Testing a local energy with a kink for a quadratic-plus-quartic potential on the line

(a) A particle on the line has H = −d²/dx² + V with V = x⁴/4 − x²/4 (ħ²/2m = 1). E₀ is its lowest energy. It is claimed that ξ = exp(|x| − 11x²/15) has Hξ/ξ ≥ C = 23/50 for x ≠ 0, and hence that E₀ ≥ C. Check the argument and its conclusion.
(b) As in (a), with V = x⁴/2 − x²/4, ξ = exp(|x| − 29x²/32) and C = 13/16.
(c) As in (a), with V = 9x⁴ − x²/4, ξ = exp(|x| − 23x²/12) and C = 14/5.

Bounds are rounded outwards (lower ones down, upper ones up). Gaps and percentages come from the rounded numbers as printed.

(a) The ground state has no node, so work among even states. By symmetry all formulas are written for x > 0.

With W = −ξ′/ξ = 22x/15 − 1 and U = V + W′ − W²,
  W′ = 22/15 and W² = 484x²/225 − 44x/15 + 1
  U = x⁴/4 − 2161x²/900 + 44x/15 + 7/15
  U − 23/50 = x⁴/4 − 2161x²/900 + 44x/15 + 1/150 = x(x − 9/5)²(x/4 + 9/10) + 13x²/450 + 13x/750 + 1/150 ≥ 0
so the premise is right. But W jumps from 1 to −1 at the origin, which adds −2δ(x) to U. The argument proves only H + 2δ(x) ≥ 23/50.

Let E₁ be the next level in this sector. The harmonic potential V₀ = x² has levels eₙ = 4n + 1. Since
  V − V₀ + 25/16 = x⁴/4 − 5x²/4 + 25/16 = (1/4)(x² − 5/2)² ≥ 0
min–max gives E₁ ≥ 5 − 25/16 = 55/16 > 10/3. If E₁ ≥ ρ, then (H − E₀)(H − ρ) ≥ 0, so a state of mean energy η < ρ and variance σ² gives Temple's bounds η − σ²/(ρ − η) ≤ E₀ ≤ η.

For ψ = φ = e^(−x²/2), (H − 1)ψ = (x⁴/4 − 5x²/4)φ. Averaging over the normalized φ², ⟨xⁿ⁺²⟩/⟨xⁿ⟩ = (n + 1)/2, so ⟨x²⟩ = 1/2, ⟨x⁴⟩ = 3/4, ⟨x⁶⟩ = 15/8 and ⟨x⁸⟩ = 105/16. Then
  (ψ, (H − 1)ψ) = ⟨x⁴/4 − 5x²/4⟩ = 3/16 − 5/8 = −7/16
  ‖(H − 1)ψ‖² = ⟨x⁸/16 − 5x⁶/8 + 25x⁴/16⟩ = 105/256 − 75/64 + 75/64 = 105/256
so η = 1 − 7/16 = 9/16 and σ² = 105/256 − (7/16)² = 7/32. Thus E₀ ≥ 9/16 − (7/32)/(10/3 − 9/16) = 147/304 > 0.483. That exceeds C, so the conclusion happens to be true.

So 0.483 ≤ E₀ ≤ 0.563, a gap of 14% of the zero-point energy (0.577). Numerically (uncertified) E₀ ≈ 0.5148. On the same scale the lower bound misses it by 5.5%, and the upper by 8.4%. C = 0.46 lies below the numerical E₀ by 9.5% of that scale.

(b) With W = −ξ′/ξ = 29x/16 − 1 and U = V + W′ − W²,
  W′ = 29/16 and W² = 841x²/256 − 29x/8 + 1
  U = x⁴/2 − 905x²/256 + 29x/8 + 13/16
  U − 13/16 = x⁴/2 − 905x²/256 + 29x/8 = x(x − 3/2)²(x/2 + 1/2) + x(x − 809/512)² + 879x/262144 ≥ 0
so the premise is right. But W jumps from 1 to −1 at the origin, which adds −2δ(x) to U. The argument proves only H + 2δ(x) ≥ 13/16.

The state ψ = e^(−ax²/2) has ⟨xⁿ⁺²⟩/⟨xⁿ⟩ = (n + 1)/(2a), and kinetic energy a/2. So ⟨H⟩ = a/2 + 3/(8a²) − 1/(8a), which has a minimum near a = 1.07, and a = 1 gives E₀ ≤ 1/2 + 3/8 − 1/8 = 3/4 = 0.75. That is less than C, so the conclusion is false.

A valid lower bound. For real W(x), integrating ‖ψ′ + Wψ‖² by parts gives H = A†A + U, with A = d/dx + W and U = V + W′ − W² (W(0) = 0 leaves no boundary term). As A†A ≥ 0, E₀ ≥ inf U, and a number lies under U if the difference can be written with no negative term. With W = bx² + ax, U = (1/2 − b²)x⁴ − 2abx³ − (a² + 1/4)x² + 2bx + a, and inf U is largest near a = 0.619 and b = 0.285. For W = 3x²/10 + 3x/5,
  W′ = 3x/5 + 3/5 and W² = 9x⁴/100 + 9x³/25 + 9x²/25
  U = 41x⁴/100 − 9x³/25 − 61x²/100 + 3x/5 + 3/5
  U − 3/5 = 41x⁴/100 − 9x³/25 − 61x²/100 + 3x/5 = x(x − 1)²(41x/100 + 159/400) + (1/16)x(x − 9/5)² ≥ 0
so E₀ ≥ 3/5 = 0.6.

So 0.600 ≤ E₀ ≤ 0.750, a gap of 20% of the zero-point energy (0.754). Numerically (uncertified) E₀ ≈ 0.7230. On the same scale the lower bound misses it by 16%, and the upper by 3.6%. C = 0.8125 lies above the numerical E₀ by 12% of that scale.

(c) With W = −ξ′/ξ = 23x/6 − 1 and U = V + W′ − W²,
  W′ = 23/6 and W² = 529x²/36 − 23x/3 + 1
  U = 9x⁴ − 269x²/18 + 23x/3 + 17/6
  U − 14/5 = 9x⁴ − 269x²/18 + 23x/3 + 1/30 = x(x − 3/4)²(9x + 27/2) + 35x²/144 + 7x/96 + 1/30 ≥ 0
so the premise is right. But W jumps from 1 to −1 at the origin, which adds −2δ(x) to U. The argument proves only H + 2δ(x) ≥ 14/5.

The state ψ = e^(−ax²/2) has ⟨xⁿ⁺²⟩/⟨xⁿ⟩ = (n + 1)/(2a), and kinetic energy a/2. So ⟨H⟩ = a/2 + 27/(4a²) − 1/(8a), which has a minimum near a = 2.97, and a = 3 gives E₀ ≤ 3/2 + 3/4 − 1/24 = 53/24 < 2.21. That is less than C, so the conclusion is false.

A valid lower bound. With W = bx² + ax, U = (9 − b²)x⁴ − 2abx³ − (a² + 1/4)x² + 2bx + a, and inf U is largest near a = 1.92 and b = 1.08. For W = 9x²/8 + 15x/8,
  W′ = 9x/4 + 15/8 and W² = 81x⁴/64 + 135x³/32 + 225x²/64
  U = 495x⁴/64 − 135x³/32 − 241x²/64 + 9x/4 + 15/8
  U − 15/8 = 495x⁴/64 − 135x³/32 − 241x²/64 + 9x/4 = (495/64)x²(x − 2/3)² + (195/32)x(x − 3/5)² + 7x²/64 + 9x/160 ≥ 0
so E₀ ≥ 15/8 > 1.87.

So 1.87 ≤ E₀ ≤ 2.21, a gap of 16% of the zero-point energy (2.16). Numerically (uncertified) E₀ ≈ 2.162. On the same scale the lower bound misses it by 14%, and the upper by 2.2%. C = 2.8 lies above the numerical E₀ by 30% of that scale.